Two-electron density-matrix bounds for the 1,3-butadiene radical anion (H₂CCHCHCH₂⁻), (9e, 9o)

The model geometry is planar C2h, with these bond lengths in Å: C1–C2, C3–C4 1.39; C2–C3 1.39; C1–H1, C4–H6 1.08; C1–H2, C4–H5 1.08; C2–H3, C3–H4 1.09. Angles: C3–C2–C1 127°, H3–C2–C1 117°, H1–C1–C2 122°, H2–C1–C2 122°. Dihedrals: C4–C3–C2–C1 180°, C3–C2–C1–H1 180°. H is the Coulomb Hamiltonian of 9 electrons in the 9 natural orbitals of a ²Au CASSCF/cc-pVDZ solution, with 11 inner orbitals (5 ag, 1 bg, 5 bu) kept full. This finite model is defined by its integrals in double precision, and its lower bounds say nothing about the continuum.

Orbitals (C2h labels; main atomic weights):
1 (ag): σ(C–C); C1/C4 2p 34%, C2/C3 2s 32%, C2/C3 2p 21%
2 (bu): σ(C1–C2, C3–C4); C2/C3 2p 37%, C1/C4 2p 36%
3 (ag): σ(C2–C3); C2/C3 2p 79%, C2/C3 2s 10%
4 (au): π(C–C); C2/C3 2p 69%, C1/C4 2p 31%
5 (au): π*(C1–C2, C3–C4); C1/C4 2p 65%, C2/C3 2p 30%
6 (bg): π*(C–C); C2/C3 2p 76%, C1/C4 2p 20%
7 (bu): σ*(C2–C3); C2/C3 2s 54%, C2/C3 2p 38%
8 (ag): σ*(C1–C2, C3–C4); C2/C3 2p 32%, C1/C4 2p 24%, C1/C4 2s 22%
9 (bu): σ*(C–C); C2/C3 2p 46%, C1/C4 2p 26%

The determinant Φ with occupations |222210000⟩ and unpaired spins up lies at −154.8494 hartree. E is H's lowest doublet eigenvalue, in millihartree (mEh) from there, and −E will be called the correlation energy. How closely does each positivity condition bound E, and what does it forbid?

Energy bounds are rounded outwards (lower ones down, upper ones up). The gaps and percentages that follow come from the printed numbers, and are rounded down where marked ≥.

⟨H⟩ is linear in the one- and two-electron density matrices (the moments), so its minimum under conditions that every state obeys is a lower bound, here certified in interval arithmetic. The minimizing moments are called the optimum. With annihilators a, occupations n = a†a and their total N, ⟨B†B⟩ ≥ 0 for any linear combination B of monomials aa (D), a†a† (Q) or a†a (G). For aaa (T1) or a†aa (T2), the three-electron terms cancel in ⟨B†B + BB†⟩ ≥ 0. With S_z = S = 1/2, the sum rules are ⟨X(N↑ − 5)⟩ = ⟨X(N↓ − 4)⟩ = ⟨XS₊⟩ = 0 for X = 1 or a†a. They fix 10 ↑↑, 20 ↑↓ and 6 ↓↓ electron pairs, and 6, 20 and 10 hole pairs. The 1,271 distinct moments fill blocks of these sizes.
operators | Ag | Bg | Au | Bu
D, Q, ΔS_z = 0 | 23 | 18 | 18 | 22
D, Q, ΔS_z = ±1 | 7 | 9 | 9 | 11
G, ΔS_z = 0 | 46 | 36 | 36 | 44
G, ΔS_z = ±1 | 23 | 18 | 18 | 22
T1, ΔS_z = ±1/2 | 81 | 83 | 79 | 81
T1, ΔS_z = ±3/2 | 19 | 25 | 21 | 19
T2, ΔS_z = ±1/2 | 270 | 258 | 255 | 270
T2, ΔS_z = ±3/2 | 81 | 83 | 79 | 81

H couples Φ by V = 78 mEh to a function with occupations |222012000⟩ that lies Δ = 1121 above it, so those two alone reach about Δ/2 − √(V² + Δ²/4) = −5.4. Full CI (2,208 ²Au functions) gives a state Ψ with the leading weights |222210000⟩ 0.964, |222012000⟩ 0.0037, |221201100⟩ 0.0032, |221111100⟩ 0.0029, |112210011⟩ 0.0023, |222102000⟩ 0.0023 and occupations 1.988, 1.987, 1.981, 1.978, 0.997, 0.025, 0.019, 0.013, 0.012. Ψ proves E ≤ −72.887 and is numerically exact, so a lower bound's gap to that is its own slack. Among cheaper upper bounds, CISD (120 functions) gives −70.7, CISDT (536 functions) gives −71.03 and CISDTQ (1,295 functions) gives −72.863, with excitations counted by orbital occupations.

In the ladder, Pauli caps each spin orbital at one electron. An eigenvalue is the least value of a condition's mean square over B with coefficients of norm 1, and the last column has those below −10⁻⁵ of the next two conditions, at each optimum.
conditions | E ≥ | gap | gap over −E | seconds | eigenvalues
D | −6784 | 6711.113 | 9208% | 1.4 | Q −3.5, G −16
D+Pauli | −3934 | 3861.113 | 5297% | 1.3 | Q −1.0, G −6.3
DQ | −507 | 434.113 | 596% | 1.1 | G −1.9, T1 −0.40
DG | −84.78 | 11.893 | 16% | 1.9 | Q −0.016, T1 −0.017
DQG | −82.28 | 9.393 | 13% | 2.2 | T1 −0.0043, T2 −0.0074
DQG+T1 | −75.73 | 2.843 | 3.9% | 4.5 | T2 −0.0017
DQG+T2 | −73.146 | 0.259 | 0.36% | 32 | –
DQG+T1+T2 | −73.146 | 0.259 | 0.36% | 44 | –

D alone lets orbital 2 [σ(C1–C2, C3–C4)] hold 4.45 electrons, and Pauli closes 42% of the D gap.

The D+Pauli optimum violates Q, for example on orbitals 1 [σ(C–C)] and 3 [σ(C2–C3)]. For B = a†₁↑a†₃↑, B†B = (1−n₁↑)(1−n₃↑) = 1 − n₁↑ − n₃↑ + n₁↑n₃↑ has the rounded mean 0.000 in Ψ, but −0.992 in that optimum. In all, Q closes 89% of the D+Pauli gap. Imposing this inequality alone gives E ≥ −3881, or 1.5% of the gain from Q. All of Q on these 2 orbitals gives E ≥ −3556, or 11% of that gain.

The DQ optimum violates G, for example on orbitals 8 [σ*(C1–C2, C3–C4)] and 9 [σ*(C–C)]. Take B₁ = a†₉↑a₈↑ and B₂ = a†₈↓a₉↓.
rounded mean of | Ψ | DQ
B₁†B₁ = n₈↑(1−n₉↑) = n₈↑ − n₈↑n₉↑ | 0.007 | 0.113
B₂†B₂ = (1−n₈↓)n₉↓ = n₉↓ − n₈↓n₉↓ | 0.006 | −0.089
B₁†B₂ = a†₈↑a₉↑a†₈↓a₉↓ = a†₈↑a†₈↓a₉↓a₉↑ | 0.002 | −0.334
The last column's −0.089 for B₂ is already impossible, and the cross term makes it worse. For B = B₁ + B₂, ⟨B†B⟩ = 0.113 − 0.089 − 2×0.334 = −0.644, against 0.017 in Ψ. In all, G closes 98% of the DQ gap. Imposing this 2×2 block alone gains next to nothing. All of G on these 2 orbitals gives E ≥ −505, or 0.5% of the gain from G.

The DG optimum violates Q, for example on orbitals 1 [σ(C–C)], 3 [σ(C2–C3)] and 7 [σ*(C2–C3)]. Take B₁ = a†₇↑a†₇↓, B₂ = a†₃↑a†₃↓ and B₃ = a†₁↑a†₁↓.
rounded mean of | Ψ | DG
B₁†B₁ = (1−n₇↑)(1−n₇↓) = 1 − n₇↑ − n₇↓ + n₇↑n₇↓ | 0.9847 | 0.9861
B₂†B₂ = (1−n₃↑)(1−n₃↓) = 1 − n₃↑ − n₃↓ + n₃↑n₃↓ | 0.0036 | 0.0031
B₃†B₃ = (1−n₁↑)(1−n₁↓) = 1 − n₁↑ − n₁↓ + n₁↑n₁↓ | 0.0018 | 0.0007
B₁†B₂ = a₇↓a₇↑a†₃↑a†₃↓ = a†₃↑a†₃↓a₇↓a₇↑ | −0.0478 | −0.0585
B₁†B₃ = a₇↓a₇↑a†₁↑a†₁↓ = a†₁↑a†₁↓a₇↓a₇↑ | −0.0198 | −0.0394
B₂†B₃ = a₃↓a₃↑a†₁↑a†₁↓ = a†₁↑a†₁↓a₃↓a₃↑ | 0.0013 | −0.0020
For B = B₁ + 7B₂ + 7B₃, the last column gives ⟨B†B⟩ = 0.9861 + 49×0.0031 + 49×0.0007 − 14×0.0585 − 14×0.0394 − 98×0.0020 = −0.3943, against 0.4303 in Ψ. In all, Q closes 21% of the DG gap. Imposing this 3×3 block alone gives E ≥ −84.68, or 4.0% of the gain from Q. All of Q on these 3 orbitals gives E ≥ −84.60, or 7.2% of that gain.

The DQG optimum violates T1, for example on orbitals 4 [π(C–C)], 5 [π*(C1–C2, C3–C4)] and 6 [π*(C–C)]. Take B₁ = a₆↓a₆↑a₅↓ and B₂ = a₅↓a₄↓a₄↑ (braces are anticommutators).
rounded mean of | Ψ | DQG
{B₁†, B₁} = n₅↓n₆↑n₆↓ + (1−n₅↓)(1−n₆↑)(1−n₆↓) = 1 − n₅↓ − n₆↑ − n₆↓ + n₅↓n₆↑ + n₅↓n₆↓ + n₆↑n₆↓ | 0.9784 | 0.9766
{B₂†, B₂} = n₄↑n₄↓n₅↓ + (1−n₄↑)(1−n₄↓)(1−n₅↓) | 0.0042 | 0.0030
{B₁†, B₂} = [n₅↓ + (1−n₅↓)]a†₆↑a†₆↓a₄↓a₄↑ = a†₆↑a†₆↓a₄↓a₄↑ | −0.0608 | −0.0688
In the last column the cross term's size exceeds the Cauchy–Schwarz limit √(0.9766×0.0030) = 0.0541. For B = B₁ + 11B₂, ⟨B†B + BB†⟩ = 0.9766 + 121×0.0030 − 22×0.0688 = −0.1740, against 0.1490 in Ψ. In all, T1 closes 70% of the DQG gap. Imposing this 2×2 block alone gives E ≥ −82.25, or 0.5% of the gain from T1. All of T1 on these 3 orbitals gives E ≥ −82.20, or 1.2% of that gain.

The DQG optimum violates T2, for example on orbitals 4 [π(C–C)], 5 [π*(C1–C2, C3–C4)] and 7 [σ*(C2–C3)]. For B = a†₇↓a₅↓a₄↓, {B†, B} = n₄↓n₅↓(1−n₇↓) + (1−n₄↓)(1−n₅↓)n₇↓ = n₇↓ + n₄↓n₅↓ − n₄↓n₇↓ − n₅↓n₇↓ has the mean 0.0014 in Ψ, but −0.0015 in that optimum. In all, T2 closes 97% of the DQG gap. Imposing this inequality alone gives E ≥ −82.26, or 0.2% of the gain from T2. All of T2 on these 3 orbitals gives E ≥ −82.23, or 0.5% of that gain.

T2 closes 91% of the DQG+T1 gap. Its eigenvalue −0.0017 at that optimum belongs to B = 0.27 n₇↑a₃↑ + 0.25 a†₆↑a₇↑a₄↑ + 0.19 n₇↓a₁↑ + 0.19 n₈↓a₁↑ + 0.19 a†₉↑a₈↑a₂↑ + …

The optima's moments, here and above, are uncertified. In this selection, n with no arrow counts both spins, and S is an orbital's spin.
rounded mean of | Ψ | DQG+T1+T2 | DQG+T1 | DQG | DQ
n₁ | 1.988 | 1.988 | 1.987 | 1.984 | 1.369
n₂ | 1.987 | 1.987 | 1.986 | 1.984 | 1.375
n₃ | 1.981 | 1.980 | 1.978 | 1.979 | 1.487
n₄ | 1.978 | 1.978 | 1.977 | 1.973 | 1.395
n₅ | 0.997 | 0.997 | 0.998 | 0.997 | 1.087
n₆ | 0.025 | 0.025 | 0.027 | 0.032 | 0.555
n₇ | 0.019 | 0.019 | 0.020 | 0.021 | 0.489
n₈ | 0.013 | 0.013 | 0.013 | 0.015 | 0.617
n₉ | 0.012 | 0.013 | 0.013 | 0.015 | 0.624
a†₆↑a†₆↓a₄↓a₄↑ | −0.061 | −0.061 | −0.063 | −0.069 | −0.328
a†₇↑a†₇↓a₃↓a₃↑ | −0.048 | −0.048 | −0.049 | −0.051 | −0.102
a†₈↑a†₈↓a₂↓a₂↑ | −0.029 | −0.029 | −0.027 | −0.027 | 0.236
S₄·S₆ | −0.004 | −0.004 | −0.004 | −0.004 | 0.174

So −73.146 ≤ E ≤ −72.887. CISD provably holds at least 70.7/82.28 ≥ 85.9% of the correlation energy by DQG, and 70.7/73.146 ≥ 96.6% by DQG+T1+T2.